The first electron miniband of a GaAs/AlGaAs superlattice with three layers in 10.5 nm

At zero in-plane momentum, an electron's envelope u(z) has H = −(d/dz) p (d/dz) + V, with p = (38.1/m) meV nm² for a relative mass m. These model layers repeat without end:

layer | material | d (nm) | V (meV) | m
1 | Al0.4Ga0.6As | 2 | 330 | 0.1
2 | GaAs | 6 | 0 | 0.067
3 | Al0.1Ga0.9As | 2.5 | 85 | 0.075

Enclose miniband 1 for all Bloch vectors, in meV.

All bounds are rounded outwards (lower ones down, upper ones up). Widths, gaps and percentages come from the printed bounds.

A free (Neumann) cut lets u jump, so it can only lower the levels. A hard (Dirichlet) one forces u = 0, and can only raise them. Neither leaves any dependence on the Bloch vector. Cutting all three interfaces leaves boxes with levels V + p(jπ/d)², from j = 0 if free and j = 1 if hard. Here p ≈ 381, 569, 508 and pπ²/d² ≈ 940, 156, 802. Rounded outwards, the free levels start 0, 85 and the hard ones 156, 624.

Each level is certified by a count. A layer's solution with end values u and w gives ⟨H − E⟩ = a(u² + w²) − 2buw, where q = √(|E − V|/p), a = pq cot qd and b = pq/sin qd (hyperbolic if E < V). Adding these forms gives an exact Schur complement, a cyclic matrix in which neighbouring interfaces couple by −b (the last by +b if u is antiperiodic). So the levels below E number Σ ⌊qd/π⌋, over layers with E > V, plus that matrix's negative pivots (Wittrick–Williams).

By Floquet theory the bottom of miniband 1 is the first periodic level. At E = 47.8, with p and q unrounded in the later columns:

layer | E − V | q | qd | a | b
1 | −282.2 | 0.8606 | 1.721 | 349.57 | 121.16
2 | 47.8 | 0.2899 | 1.740 | −28.09 | 167.25
3 | −37.2 | 0.2706 | 0.677 | 233.29 | 188.49

From the interface before layer 1, the diagonal is 582.86, 321.48, 205.20 and the corner entry −188.49. These rounded entries have pivots 583, 296, 0.42, of the same signs as the exact ones, so the count is 0 + 0 = 0 and the bottom is above 47.8.

The top of miniband 1 is the first antiperiodic level. At E = 58.5:

layer | E − V | q | qd | a | b
1 | −271.5 | 0.8442 | 1.688 | 344.38 | 123.10
2 | 58.5 | 0.3207 | 1.924 | −67.33 | 194.42
3 | −26.5 | 0.2284 | 0.571 | 224.82 | 192.56

From the interface before layer 1, the diagonal is 569.20, 277.05, 157.49 and the corner entry 192.56. These rounded entries have pivots 569, 250, −0.85, of the same signs as the exact ones, so the count is 0 + 1 = 1 and the top is below 58.5.

Bisecting on the same count gives the levels for each choice of cut:

cut at | bottom ≥ | top ≤ | excess over the last row's width | time
every interface | 0 | 156 | 1374% | –
middle of layer 1 only | 46.7 | 59.6 | 22% | 43 ms on average
middle of layer 2 only | 42 | 153 | 949% | –
middle of layer 3 only | 36.7 | 71.2 | 226% | –
no cut | 47.84 | 58.42 | – | 36 ms

The free cut in layer 1 loses about 1.1 at the bottom. Adding γu² just after it and subtracting γu² just before it changes nothing in the uncut crystal, but makes the bound 47.56 at γ = 46, 47.84 at γ = 92 and 46.37 at γ = 180 meV nm. These γ are chosen from the uncut crystal's edge state, as about half, once and twice its p(du/dz)/u ≈ 92.5 there.

With no cut, the bottom is also at most 47.85 and the top at least 58.41, so the width lies in [10.56, 10.58]. Miniband 2 starts in [169.61, 169.62], so the gap above lies in [111.19, 111.21].